Electron capture from Li²⁺ (n = 4) into Ne⁹⁺ (n = 11)

An electron in ℝ³ has H = −½Δ − 10/r_A − 3/r_B in atomic units, with A and B fixed R apart. In ξ = (r_A+r_B)/R and η = (r_B−r_A)/R, the level 13qπ of NeLi¹²⁺ has axial angular momentum m = 1, no node in ξ and 11 nodes in η, and 14rπ has one more in η (the names are those of the united atom). How close do their energies E come for 40 ≤ R ≤ 60?

Bounds are rounded outwards (lower ones down, upper ones up). Percentages and the tables' bounds on the gap come from the printed numbers.

A's n = 11 parabolic state with n₁ = 0, n₂ = 9 has E ≈ −50/121 − 3/R − 891/(20R²) − 664.3/R³, and B's n = 4 state with n₂ = 2 has E ≈ −9/32 − 10/R − 40/R² − 80/R³. To order 1/R these uncertified curves meet at 7/(511/3872) = 53.0, and with all their terms at 50.6. Their combinations have 9 + 2 = 11 or 12 nodes in η.

With E = −2p²/R², 2r_Ar_B(H−E) is the sum of X = −∂(ξ²−1)∂ + 1/(ξ²−1) + p²(ξ²−1) − 13Rξ on ξ > 1 and Y = −∂(1−η²)∂ + 1/(1−η²) + p²(1−η²) − 7Rη on |η| < 1. Both levels use X's lowest eigenvalue α, with Y's twelfth or 13th β. Those never coincide, so 13qπ and 14rπ can't cross. As α + β grows with p and vanishes at a level, the level is above a trial energy exactly when α + β > 0 there. On Laguerre and Legendre series, X and Y are diagonal plus a sum of squares. Dropping the squares beyond a cut gives exact floors under α and β, and zeroing the coefficients beyond it gives ceilings.
At R = 49.822 and p = 24.911, 13qπ has α ≤ −575.387 and β ≤ 575.371, so α + β ≤ −0.016, and 14rπ has α ≥ −575.39 and β ≥ 575.40, so α + β ≥ 0.01. In Y, 620.6(1−η²) − 348.8η crests at η = −0.28 with the value 669.6, 94.2 above 13qπ's β ≈ 575.4, so the electron has to tunnel from B to A.

At 49.822, cuts at N Laguerre and L Legendre terms give:
N | L | 13qπ | 14rπ | apart by at least | time
2 | 26 | [−0.717, −0.499] | [−0.698, −0.469] | overlap | 10 ms
3 | 29 | [−0.515, −0.499] | [−0.501, −0.491] | overlap | 20 ms
3 | 32 | [−0.5041, −0.4999] | [−0.5004, −0.4990] | overlap | 20 ms
3 | 35 | [−0.50039, −0.50000] | [−0.50031, −0.49995] | overlap | 20 ms
4 | 38 | [−0.5000262, −0.5000226] | [−0.4999782, −0.4999746] | 0.0000444 | 20 ms
5 | 41 | [−0.5000230, −0.5000228] | [−0.4999750, −0.4999749] | 0.0000478 | 30 ms

From 40 to 60 the two trade places. The last column has each one's probability (uncertified) of being on B's side of the crest in Y's potential.
R | 13qπ | 14rπ | gap ≤ | on B
40 | [−0.562, −0.561] | [−0.538, −0.537] | 0.025 | 0.99, 0.04
49.77 | [−0.50026, −0.50025] | [−0.50013, −0.50012] | 0.00014 | 0.96, 0.04
49.8 | [−0.500115, −0.500114] | [−0.500047, −0.500046] | 6.9×10⁻⁵ | 0.85, 0.15
49.822 | [−0.50002290, −0.50002289] | [−0.49997492, −0.49997491] | 4.80×10⁻⁵ | 0.49, 0.51
49.84 | [−0.499964, −0.499963] | [−0.499901, −0.499900] | 6.4×10⁻⁵ | 0.17, 0.83
49.87 | [−0.49989, −0.49988] | [−0.49977, −0.49976] | 0.00013 | 0.04, 0.96
60 | [−0.480, −0.479] | [−0.460, −0.459] | 0.021 | <0.01, >0.99

A table says nothing between its rows, but the product RE falls as R grows, by the virial theorem. So on a stretch [x, y] the gap is at least (y × 14rπ's floor at y − x × 13qπ's ceiling at x)/y. For instance,
on [57.6, 60], (57.6×0.483 − 60×0.46)/60 ≥ 0.00368;
on [55.8, 57.6], (55.8×0.486 − 57.6×0.468)/57.6 ≥ 0.00281;
on [54.4, 55.8], (54.4×0.489 − 55.8×0.475)/55.8 ≥ 0.00173;
on [49.8237, 49.826], (49.8237×0.500016 − 49.826×0.49996)/49.826 ≥ 3.29×10⁻⁵;
on [49.8215, 49.8237], (49.8215×0.500024 − 49.8237×0.499969)/49.8237 ≥ 3.29×10⁻⁵;
on [49.8193, 49.8215], (49.8193×0.500033 − 49.8215×0.499977)/49.8215 ≥ 3.39×10⁻⁵;
on [42, 43.9], (42×0.546 − 43.9×0.519)/43.9 ≥ 0.00336;
on [40, 42], (40×0.561 − 42×0.528)/42 ≥ 0.00628.
62 stretches prove a gap of at least 3.00×10⁻⁵, 103 stretches (3.6 s) prove 4.50×10⁻⁵, and 166 stretches (5.4 s) prove 4.72×10⁻⁵. So the least gap is in [4.72×10⁻⁵, 4.80×10⁻⁵], which fixes it to 1.7%; its top end is 0.017% of Li²⁺'s n = 4 binding energy.

The slopes of the two series differ by 7/R² − 9.1/R³ − 1753/R⁴ = 0.00246 at R = 49.8. With that, Landau–Zener theory (no bound) gives even odds of capture in one passage at the radial speed π(4.80×10⁻⁵)²/(2 ln 2 × 0.00246) = 2.1×10⁻⁶.